Stretching zero-point energy of N,N-dimethylhydroxylamine

Consider the 7 bonds to hydrogen of N,N-dimethylhydroxylamine (SMILES CN(C)O), with the dihedral (lone pair)–N–O–H near 0°, leaving out all other motion: 1 and 2 are C–H (1.101 Å, a = 1.93 Å⁻¹); 3 and 4 are C–H (1.100 Å, a = 1.94 Å⁻¹); 5 and 6 are C–H (1.111 Å, a = 1.98 Å⁻¹); 7 is O–H (0.967 Å, a = 2.37 Å⁻¹). With Δrᵢ a bond's extension and aᵢ its Morse parameter, let xᵢ = aᵢΔrᵢ ∈ ℝ, pᵢ = −i∂/∂xᵢ and yᵢ = 1 − exp(−xᵢ). Wilson's kinetic matrix and B3LYP/def2-SVP force constants, rounded and without couplings under 0.4%, give symmetric matrices g and f. In cm⁻¹, H = p·gp + y·fy, with

p·gp = 67.5(p₁² + p₂²) + 68.2(p₃² + p₄²) + 71.1(p₅² + p₆²) + 99.9p₇² − 3.3(p₁p₃ + p₂p₄) − 3.5(p₁p₅ + p₂p₆) − 3.4(p₃p₅ + p₄p₆),
y·fy = 35800(y₁² + y₂²) + 35700(y₃² + y₄²) + 31600(y₅² + y₆²) + 36200y₇² + 370(y₁y₅ + y₂y₆) + 500(y₃y₅ + y₄y₆).

Bound its lowest eigenvalue E. All claims are about this model, not about experiment.

Bounds, including any figure marked "at least", are rounded outwards (lower ones down, upper ones up); within lower bounds, ε and d·η/2 are rounded up, and the bonds' energies down. The percentages below come from the printed numbers.

Uncoupled, each bond would be a Morse oscillator with energy √(gᵢᵢfᵢᵢ) − gᵢᵢ/4, in all 2·1537.635 + 2·1543.315 + 2·1481.145 + 1876.703 = 11000.893. Since |2gᵢⱼpᵢpⱼ| ≤ ε(gᵢᵢpᵢ² + gⱼⱼpⱼ²) for ε = |gᵢⱼ|/√(gᵢᵢgⱼⱼ), and likewise for f, paying for the cross terms leaves the shares (0.949, 0.949, 0.95, 0.95, 0.949, 0.949, 1) of the gᵢᵢ and (0.994, 0.994, 0.992, 0.992, 0.986, 0.986, 1) of the fᵢᵢ. So E ≥ 2·1493.78 + 2·1498.56 + 2·1433.07 + 1876.7 = 10727.52, and with one quantum in bond 5 the next level is at least 13492.45.

Completing a square with any vector field F(x) gives p·gp ≥ div F − F·g⁻¹F. Take F = N(y − η) for a matrix N with diagonal d, so that div F = Σdᵢ(1 − yᵢ), and put η = f⁻¹d/2. What remains is a quadratic form, and

E ≥ tr N − d·η/2 whenever f − Nᵀg⁻¹N ⪰ 0.

For N = diag(1519.8, 1519.8, 1527.8, 1527.8, 1470.2, 1470.2, 1901.6) that matrix has the pivots 1540, 1540, 958, 958, 0.878, 0.878, 2.98, and E ≥ 10937.2 − 123.28. The choice N = √(gf) makes the matrix vanish. Its trace is half the sum of the harmonic frequencies 2980.1, 2980.1, 3092.5, 3092.5, 3153.0, 3153.0, 3803.4, which before their rounding is at least 11127.287. It has d = (1554.21, 1554.21, 1560.06, 1560.06, 1498.53, 1498.53, 1901.68) and η = (0.0216, 0.0216, 0.0217, 0.0217, 0.0234, 0.0234, 0.0263), whose unrounded values give d·η/2 ≤ 127.441.

From above, take the product of exp(−bᵢ(1 − mᵢ)xᵢ + bᵢyᵢ), with b = (23.03, 23.03, 22.88, 22.88, 21.08, 21.08, 19.04) and means ⟨y⟩ = m = (0.0216, 0.0216, 0.0217, 0.0217, 0.0234, 0.0234, 0.0263). Its energy is 5437.25 (kinetic) + 5436.98 (variances) + 127.55 (m·fm). Ritz's method multiplies it by polynomials in y. Each distance below is to the best opposite bound, 10999.862737 or 10999.862739, relative to the anharmonic correction 127.441.

method | bound | distance | time
N diagonal | ≥ 10813.92 | 146% | 30 ms
N on bonds that meet (19 entries) | ≥ 10999.846 | 0.013% | 20 ms
N full (49 entries) | ≥ 10999.846 | 0.013% | 7 ms
degree 0 (1 function) | ≤ 11001.8 | 1.5% | 40 ms
degree 2 (36 functions) | ≤ 10999.893 | 0.024% | 40 ms
degree 4 (330 functions) | ≤ 10999.862797 | 4.7×10⁻⁵% | 50 ms
degree 6 (1716 functions) | ≤ 10999.862739 | 1.6×10⁻⁶% | 90 ms

Temple's inequality, with the variance 0.003646 at degree 6 and the next level's bound 13492.45, gives E ≥ 10999.862737. That beats the full N. So 10999.862737 ≤ E ≤ 10999.862739 for N,N-dimethylhydroxylamine, and the uncoupled value is too high by at least 1.0.

Forcing some entries of N to zero, and maximizing its trace again, shows what the 5 kinds of pair with the largest |NᵢⱼNⱼᵢ| are worth; the loss is the fall in the lower bound. Couplings are relative to the geometric mean of the diagonal, and the correlation of the y's is the Ritz state's.

pairs | bonds | in g | in f | correlation | loss
(1,3) (2,4) | C–H, C–H | −0.024 | 0 | −0.012 | 75
(1,5) (2,6) | C–H, C–H | −0.025 | 0.006 | −0.015 | 59
(3,5) (4,6) | C–H, C–H | −0.024 | 0.007 | −0.016 | 51
(3,4) | C–H, C–H | 0 | 0 | −1×10⁻¹¹ | <0.3
(1,2) | C–H, C–H | 0 | 0 | 0.000 | <0.3

For other masses, recalculate the full N, and the Ritz value at degree 6 with b and m adapted to the new g. A deuteron on bond 1 makes g₁₁ = 36.37 and 10593.853 ≤ E ≤ 10593.870. A deuteron on bond 3 makes g₃₃ = 36.75 and 10592.406 ≤ E ≤ 10592.423. A deuteron on bond 5 makes g₅₅ = 38.34 and 10609.399 ≤ E ≤ 10609.416. A deuteron on bond 7 makes g₇₇ = 52.96 and 10494.517 ≤ E ≤ 10494.533. In this model deuterium therefore prefers bond 7 (O–H), by at least 97 cm⁻¹.

Gaps and ratios use the printed bounds unless stated. Intermediate decimals and uncertified values are each rounded from full precision. The final lower bound is from Temple's inequality.